Magnetization steps of spins 1 on a closed ladder of 5 rungs with crossed diagonals

All 10 sites have spin s = 1. H = Σ J Sᵢ·Sⱼ over 25 bonds:
J = 3 on 1–6, 2–7, 3–8, 4–9, 5–10
J = 1 on the path 1–2–…–10, 1–5, 1–7, 1–10, 2–6, 2–8, 3–7, 3–9, 4–8, 4–10, 5–9, 6–10
Bound the lowest energy E(S) of each total spin. With M the total Sᶻ, which M are provably the ground state's in H − hM?

Bounds on E(S) are rounded outwards (lower ones down, upper ones up). Gaps, steps and percentages come from the printed numbers.

The polarized state has E(10) = 20×1 + 5×3 = 35. A magnon Σ uᵢS⁻ᵢ lowers this by ε if εuᵢ = Σⱼ J sⱼ(uᵢ − uⱼ). Here Σⱼ J sⱼ is 7 on every site, which leads to ε(ε − 10)⁵(ε² − 10ε + 20)² = 0. The largest ε is 10 (5-fold). With each spin split into 2s spins 1/2, magnons are bosons whose hard cores and SᶻSᶻ repulsion (J > 0) only raise the energy, so E(10 − k) ≥ 35 − 10k, and ε is the saturation field. A mode with this ε has u = 1 on {1} and −1 on {6}, and 0 elsewhere. Another lives on {3,8}. No bond joins these sets, so the bound is attained for k ≤ 2, and M jumps by at least 2 at h = 10.

For S = 5, split H − 5M into solvable pieces, whose minima add up to a lower bound. S(A) sums the spins on the sites A, and a ⊗ b → c gives the sizes of two spins and of their sum. M′ is a piece's own M:
  S₁·S₆ − M′ is least at 1 ⊗ 1 → 0: −2 − 1×0 = −2; likewise S₂·S₇, S₃·S₈, S₄·S₉ and S₅·S₁₀
  0.5 S(1,2,6,7)² − 2M′ is least at spin 1: 0.5×2 − 2×1 = −1; likewise S(1,5,6,10)², S(2,3,7,8)², S(3,4,8,9)² and S(4,5,9,10)²
Bonds in several pieces get their full J: 3×1 = 3 on 1–6 (and bonds equivalent by symmetry). The pieces' fields total 2×2 + 1 = 5 on every site. Subtract the squares' s(s+1) terms, 20. The sum is −5×2 − 5×1 − 20 = −35, so at M = S, E(S) ≥ −35 + 5S.

A moment bound minimizes ⟨H⟩ requiring only ⟨O†O⟩ ≥ 0 for spin polynomials O of a given degree (at degree 3, scalars and vectors on connected sites), and that S² acts as S(S+1) in the moments used. From degree 2 it also uses two facts about a sector's lowest state: ⟨[H, Sᵢ·Sⱼ×Sₖ]⟩ = 0, and ⟨[O, [H, O]]⟩ ≥ 0 for O = Σ c Sᵢ·Sⱼ. At S = 5 the sizes are 3 (<0.1 s), 29 (<0.1 s) and 136 (0.1 s) moments. Certified bounds on E(S), with the pieces retuned for each S:
S | multiplets | magnons ≥ | pieces ≥ | degree 1 ≥ | degree 2 ≥ | degree 3 ≥ | trial ≤
9 | 9 | 25.000 | 25.000 | 14.999 | 23.999 | 24.964 | 25.000
8 | 45 | 15.000 | 15.000 | 5.999 | 13.999 | 14.974 | 15.000
7 | 155 | 5.000 | 6.000 | −2.001 | 4.999 | 5.864 | 6.001
6 | 405 | −5.000 | −2.000 | −9.001 | −3.001 | −2.374 | −1.999
5 | 837 | −15.000 | −10.000 | −15.001 | −10.001 | −10.001 | −9.999
4 | 1398 | −25.000 | −15.000 | −20.001 | −16.001 | −15.227 | −14.999
3 | 1890 | −35.000 | −20.000 | −24.001 | −21.001 | −20.085 | −19.999
2 | 2025 | −45.000 | −24.000 | −27.001 | −25.001 | −24.087 | −23.999
1 | 1585 | −55.000 | −27.000 | −29.001 | −27.987 | −27.153 | −26.999
0 | 603 | −65.000 | −30.000 | −30.001 | −30.001 | −30.001 | −29.999

Relative to the spectrum's width, about 35 + 29.999 = 64.999, the worst gaps to the trial energies are 54% for magnons (at S = 0), mere rounding for pieces, 15% for degree 1 (at S = 9), 1.5% for degree 2 (at S = 2) and 0.58% for degree 3 (at S = 6).

M = S is lowest wherever its trial energy − hS is below the lower bound − hS′ of every other spin S′. That proves these steps below saturation:
  M = 0 between h = 0 and −27 + 29.999 = 2.999
  M = 2 between h = −23.999 + 27 = 3.001 and −20 + 23.999 = 3.999
  M = 3 between h = −19.999 + 24 = 4.001 and −15 + 19.999 = 4.999
  M = 5 between h = −9.999 + 15 = 5.001 and −2 + 9.999 = 7.999
  M = 7 between h = 6.001 + 2 = 8.001 and 15 − 6.001 = 8.999
  M = 8 between h = 15 − 6 = 9 and 25 − 15 = 10
The widest of these, at M = 0, spans 30% of the saturation field. The table leaves M = 1, 4 and 6 undecided.